Sums of squares for the gap of a 5-state chain with a matrix-product ground state

On an infinite chain with the states |0⟩, |1⟩, |2⟩, |3⟩, |4⟩, Ω has amplitudes ⋯A(s₁)A(s₂)⋯, where
A(0) = [[0,0,0], [0,1,0], [0,0,−1]]
A(1) = [[1,0,0], [0,0,0], [0,0,−1]]
A(2) = [[0,0,1], [−1,0,0], [0,−1,0]]
A(3) = [[0,1,0], [0,0,1], [0,0,0]]
A(4) = [[0,0,1], [−1,0,0], [0,1,0]]
In H = Σhᵢ, each h projects 2 adjacent sites on the kernel of their density matrix in Ω. Bound the bulk gap Δ.

All bounds are rounded outwards (lower ones down, upper ones up). The percentage width comes from the printed bounds.

The entries of A(s₁)A(s₂) give the 2-site states that occur in Ω:
(1,1): |11⟩ − |32⟩ − |34⟩
(1,2): |13⟩ − |22⟩ + |24⟩ + |30⟩ − |42⟩ + |44⟩
(1,3): |12⟩ + |14⟩ − |20⟩ − |21⟩ + |33⟩ − |40⟩ − |41⟩
(2,1): −|02⟩ − |04⟩ − |21⟩ − |41⟩
(2,2): |00⟩ − |23⟩ − |32⟩ + |34⟩ − |43⟩
(2,3): |03⟩ − |22⟩ − |24⟩ − |30⟩ − |31⟩ − |42⟩ − |44⟩
(3,1): |22⟩ + |24⟩ − |42⟩ − |44⟩
(3,2): |02⟩ − |04⟩ + |12⟩ − |14⟩ − |20⟩ + |40⟩
(3,3): |00⟩ + |01⟩ + |10⟩ + |11⟩ − |23⟩ + |43⟩
They span 9 of 25 dimensions. Products of length 2 span all 3×3 matrices and 3 sites have exactly 9 zero-energy states. So on any longer stretch those differ only by their end indices, and Ω is the infinite chain's only one. The range of h, split into the parts P that it does not mix, is the orthogonal complement, spanned by these orthogonal vectors (squared norms in brackets):
P₁: φ₁ = |00⟩ + |23⟩ (2); φ₂ = |01⟩ − |10⟩ (2); φ₃ = |11⟩ + |32⟩ − |43⟩ (3); φ₄ = |01⟩ + |10⟩ − |11⟩ − |34⟩ − |43⟩ (5); φ₅ = 15|00⟩ − 12|01⟩ − 12|10⟩ − 8|11⟩ − 15|23⟩ + 10|32⟩ − 18|34⟩ + 2|43⟩ (1230)
P₂: φ₆ = |12⟩ + |20⟩ (2); φ₇ = |14⟩ + |40⟩ (2); φ₈ = |21⟩ − |41⟩ (2); φ₉ = |02⟩ − |04⟩ − |12⟩ + |20⟩ + 2|33⟩ (8); φ₁₀ = 3|02⟩ + |04⟩ − |12⟩ + |20⟩ − 2|21⟩ − 2|33⟩ − 2|41⟩ (24); φ₁₁ = |02⟩ − 3|04⟩ + 2|14⟩ + |21⟩ − 2|33⟩ − 2|40⟩ + |41⟩ (24)
P₃: φ₁₂ = |03⟩ + |31⟩ (2); φ₁₃ = |03⟩ + |22⟩ − |31⟩ + |44⟩ (4); φ₁₄ = 2|13⟩ + |24⟩ − 2|30⟩ + |42⟩ (10); φ₁₅ = |03⟩ + 4|13⟩ + |22⟩ − 2|24⟩ + 4|30⟩ − |31⟩ + 2|42⟩ − 3|44⟩ (52); φ₁₆ = 30|03⟩ − 36|13⟩ − 35|22⟩ + 57|24⟩ + 16|30⟩ − 30|31⟩ + 47|42⟩ − 25|44⟩ (10660)

The transfer map E(X) = ΣA(s)XA(s)ᵀ is [[1,1,2], [2,1,1], [0,2,2]] on X₁₁,X₂₂,X₃₃ and [[0,1,−2], [0,−1,0], [0,0,−1]] on X₁₂,X₂₃,X₃₁ (likewise transposed). From (x + 1)⁴x²(x − 4)(x² + 1) = 0 its top eigenvalue is λ = 4, with left eigenvector L = diag(4, 6, 7) and right R = diag(1, 1, 1). The next in modulus is 1.00e^(±0.50πi), so the correlation length is 0.721.

Upper bound. Superpose, with phases zˣ = e^(ikx), the states in which site x has B in place of A, where B(0) = 2e₂₁ + 2e₃₂, B(1) = 2e₁₃, B(2) = −4e₃₁, B(3) = 2e₁₁ + e₃₃, B(4) = −2e₁₂ in matrix units eᵢⱼ. A term of H feels only the copies with B under it, and each φ contributes:
φ | N = ⟨φ|BA + zAB⟩ | tr(N†LNR)/‖φ‖²
φ₁ | ze₁₃ + (−2−2z)e₃₂ | 30 + 28 cos k
φ₂ | 2e₁₃ + 2e₂₁ + 2ze₃₂ | 34
φ₃ | (2+z)e₁₃ − 2ze₂₁ − e₃₂ | 17 + (16/3) cos k
φ₄ | −3ze₁₃ + (2+2z)e₂₁ + (−1−2z)e₃₂ | 119/5 + (76/5) cos k
φ₅ | (20−29z)e₁₃ + (−24+16z)e₂₁ + (62−6z)e₃₂ | 6186/205 − (7228/615) cos k
φ₆ | (−2+2z)e₁₂ + 2ze₃₁ | 30 − 16 cos k
φ₇ | 2ze₃₁ | 14
φ₈ | −4e₃₁ | 56
φ₉ | (6+2z)e₁₂ + 2ze₂₃ − 2ze₃₁ | 53/2 + 12 cos k
φ₁₀ | (−2+2z)e₁₂ + (8+6z)e₂₃ + 6ze₃₁ | 221/6 + (68/3) cos k
φ₁₁ | (4−8z)e₁₂ + (−4−6z)e₂₃ | 79/3 + (4/3) cos k
φ₁₂ | 2e₁₁ + 2e₂₂ + (1−z)e₃₃ | 27 − 7 cos k
φ₁₃ | −4ze₁₁ + (2+2z)e₂₂ + (−1−z)e₃₃ | 63/2 + (31/2) cos k
φ₁₄ | (2−4z)e₁₁ − 2ze₂₂ + (−2−2z)e₃₃ | 16 − (4/5) cos k
φ₁₅ | (−4+4z)e₁₁ + (2−2z)e₂₂ + (3−5z)e₃₃ | 207/26 − (193/26) cos k
φ₁₆ | (−16−88z)e₁₁ + (60+96z)e₂₂ + (−14+6z)e₃₃ | 5526/533 + (19802/2665) cos k
The sum 51349/123 + (2644/41) cos k, over λ²tr(LR) = 272, is the energy per site: 1.298 at k = π. Copies 0,1,2,3 sites apart overlap by 219/68, −93/136, 453/544, −453/2176, and the Fourier sum of all overlaps is the squared norm per site, 463/68. So Δ ≤ 0.191. The single mode Σₓe^(ikx)(Oₓ − ⟨O⟩)Ω with O = |2⟩⟨1| and k = π gives 215/328. Optimizing B on 1, 2, 3 sites (36, 180, 900 parameters, 3 s) gives Δ ≤ 0.139, 0.115, 0.110 at k = π.

Lower bounds. Let εₘ be the least nonzero level of m consecutive terms with open ends. Terms more than 1 apart commute, so their products are ≥ 0, and ‖h‖ ≤ 1. Squaring the block and adding its translates, as Knabe did, then gives Δ ≥ (mεₘ − 1)/(m − 1), which no length below makes positive. More flexibly, a semidefinite program makes Σᵢⱼhᵢhⱼ/(m − |i − j|) − γΣhᵢ/m + Y⊗1 − 1⊗Y ≥ 0 on the block, where Y acts on the excited states of m − 1 terms, within each class of strings that they connect. Over all translates Y cancels and only distant products are missing, so H² ≥ γH and Δ ≥ γ.
m | largest matrix | εₘ ≥ | unknowns in Y | γ | seconds
2 | 42 | 0.0681 | 51 | fails (≈ −0.66) | 0.04
3 | 209 | 0.0814 | 2301 | 0.0559 | 4

What mattered at m = 3. Each version of that inequality is limited by a worst block state (uncertified), whose products at distance 0, 1, … add up to about the best γ, in units of its energy. With Y = 0 it has 20, 55, 25% of its energy on successive terms, whereas Y forces equal shares.
version | % of its energy in the leading parts of h | products by distance | γ
Y = 0 | P₁: 35, P₂: 34, P₃: 31 | 1.000, −1.409, 0.105 | none
no products beyond distance 1 | P₂: 37, P₁: 36, P₃: 27 | 1.000, −1.222 | none
full | P₂: 44, P₁: 29, P₃: 27 | 1.0000, −1.0601, 0.1161 | 0.0559
The best trial state puts 22, 51, 27% of its energy in P₁, P₂, P₃.

So 0.0559 ≤ Δ ≤ 0.110, a width of 49% of the upper bound. A ring of 6 sites has gap 0.113 (uncertified), but these bounds are for the infinite chain.